Three protons and three neutrons in the 0d5/2 shell with a Gaussian force: bounds on the lowest I = 1, T = 0 level

Three protons and three neutrons occupy one j = 5/2 orbit, a finite basis of 12 states, as in the simplest model of ²²Na on a ¹⁶O core. In MeV,
H = −2 n₀ − 1.8 n₁ − 1.55 n₂ − 1.36 n₃ − 1.3 n₄ − 1.68 n₅,
where n_J counts the pairs of angular momentum J = 0, …, 5 (isospin 1 for even J, 0 for odd). The pair energies come, scaled and rounded, from an attraction ∝ exp(−r²/μ²) that is the same in all partial waves, with μ = 1.5 in units of the oscillator length. Bound E, the lowest of the three levels with total spin I = 1 and isospin T = 0.

Bounds are rounded outwards (lower ones down, upper ones up), and the certificate's collected terms down. Gaps and percentages come from the printed numbers.

⟨H⟩ depends only on the mean n_J ≥ 0, so minimizing it under any conditions that every state obeys bounds E from below. There are 6·5/2 = 15 pairs, so E ≥ 15·(−2) = −30. Written as a sum over pairs, T² fixes Y = n₀ + n₂ + n₄ at T(T + 1)/2 + 3·6·4/8 = 9. Likewise I² fixes X = 2 n₁ + 6 n₂ + 12 n₃ + 20 n₄ + 30 n₅ at I(I + 1) + 6·4·j(j + 1) = 2 + 210 = 212. These sum rules give −26.96, at n₀ = 37/5, n₄ = 8/5 and n₅ = 6.

The square of the rank-k multipole operator (k = 2, …, 5) can't be negative. Recoupled into pairs, it is G_k = 6 + 2 Σ R_k(J) n_J ≥ 0, with R_k(J) = −6(−1)^J{5/2 5/2 J; 5/2 5/2 k} (a 6j symbol). The isovector one (k ≥ 1) is G′_k = 18 + 2 (Σ_(J even) − 3 Σ_(J odd)) R_k(J) n_J ≥ 0. The SO(5) quasi-spin Casimir gives n₀ = [(6 − v)(12 − v)/4 + t(t + 1)]/6 at seniority v and reduced isospin t. State counting allows (v, t) = (2, 0), (4, 1) and (6, 0), with n₀ = 5/3, 1 and 0, so n₀ ≤ 5/3.

Of these 10 inequalities the minimum violates five. Each step imposes the violated one that raises the bound most. Only the closest runners-up are named, and bounds come from the unrounded minima.
1. Imposing n₀ ≤ 5/3 gives E ≥ −24.84, at n₀ = 5/3, n₁ = 3/7, n₂ = 22/3 and n₅ = 39/7. In its place, G₅ (which was −8.9) would give −25.13, G′₁ (which was −22) would give −25.48 and G₃ (which was −8.8) would give −26.12.
2. G′₁ = 18 − (70 n₀ − 186 n₁ + 46 n₂ − 66 n₃ − 10 n₄ + 150 n₅)/35 is −116/7 there. Imposing G′₁ ≥ 0 gives E ≥ −24.34, at n₀ = 5/3, n₁ ≈ 1.723, n₂ ≈ 4.744, n₄ = 145/56 and n₅ ≈ 4.277. In its place, G₅ (which was −1.9) would give −24.57.
Now all 10 hold. For a certificate, subtract the conditions with rounded multipliers, collect terms, and give all 15 pairs the lowest coefficient:
H ≥ H − 0.3429 (5/3 − n₀) − 0.02969 G′₁ − 0.3889 (Y − 9) − 0.01446 (X − 212)
≥ 5.4597 − 1.9867 n₀ − 1.9868 n₁ − 1.9867 n₂ − 1.5896 n₃ − 1.9866 n₄ − 1.9866 n₅
≥ 5.4597 − 15·1.9868 ≥ −24.35. The unrounded certificate, which isn't printed, proves the stronger −24.34.
Leaving out one group at a time, the linear program falls to −24.75 without seniority and to −24.57 without the G′_k, and can spare the even-rank G_k or the odd-rank G_k.

Trial states in this sector bound E from above. One of greatest G₂, with n_J ≈ 1.22, 1.59, 3.83, 1.41, 3.95, 2.99, gives E ≤ −23.32. The best I = 1, T = 0 vector in 45 determinants (10 ms), with n_J ≈ 1.29, 1.62, 3.64, 1.43, 4.07, 2.94, gives E ≤ −23.33. The best vector's excess of 1.02 MeV over −24.35 comes from the certificate's terms (multiplier times value in the unrounded state), led by 0.3972·1.43 for n₃ (56%), 0.02969·10.5 for G′₁ (31%) and 0.3429·0.373 for (5/3 − n₀) (13%).

For O of the form a†a†a† (T1) or a†a†a (T2), the three-body terms of O†O + OO† ≥ 0 cancel, which leaves 25 matrix conditions on the n_J, of size ≤ 6. Step 2 violates 14, above all T2 at rank 3/2 and isospin 3/2. That one implies 33 n₀ + 55 n₁ + 15 n₂ + 132 n₃ + 45 n₄ − 125 n₅ ≥ 0, where step 2 has −197, and this cut alone gives −24.03. With all 25, a minimum (uncertified) has n_J ≈ 1.52, 1.94, 3.44, 0.83, 4.04, 3.22.
conditions | E ≥ | gap | time
sum rules | −26.96 | 395% | <1 ms
linear program | −24.34 | 110% | <1 ms
+ T1 | −23.75 | 46% | 10 ms
+ T2 | −23.68 | 38% | 30 ms
Gaps to the upper bound are shares of the 0.92 MeV of binding below −22.41, the mean energy of all T = 0 states. So −23.68 ≤ E ≤ −23.33 MeV, with the lower bound from the T2 row, whose own certificate isn't printed.

Nearby spins have these numbers of levels, two lower bounds and upper bound.
I | levels | linear program | + T1, T2 | E ≤
1 | 3 | −24.34 | −23.68 | −23.33
2 | 1 | −24.06 | −23.53 | −22.67
3 | 5 | −24.20 | −23.67 | −23.38
4 | 2 | −23.86 | −23.33 | −23.17
5 | 3 | −23.94 | −23.41 | −23.24
6 | 2 | −23.54 | −22.99 | −22.20
7 | 2 | −23.33 | −22.74 | −22.69
9 | 1 | −22.32 | −21.84 | −21.83
The lowest T = 0 level lies at or below −23.38. Run on all 8 possible spins, the linear program leaves I ≤ 6 for it, the least bound among the rest being −23.33 at I = 7. Adding T1 and T2 leaves I = 1, 2, 3 or 5, the least bound among the rest being −23.33 at I = 4.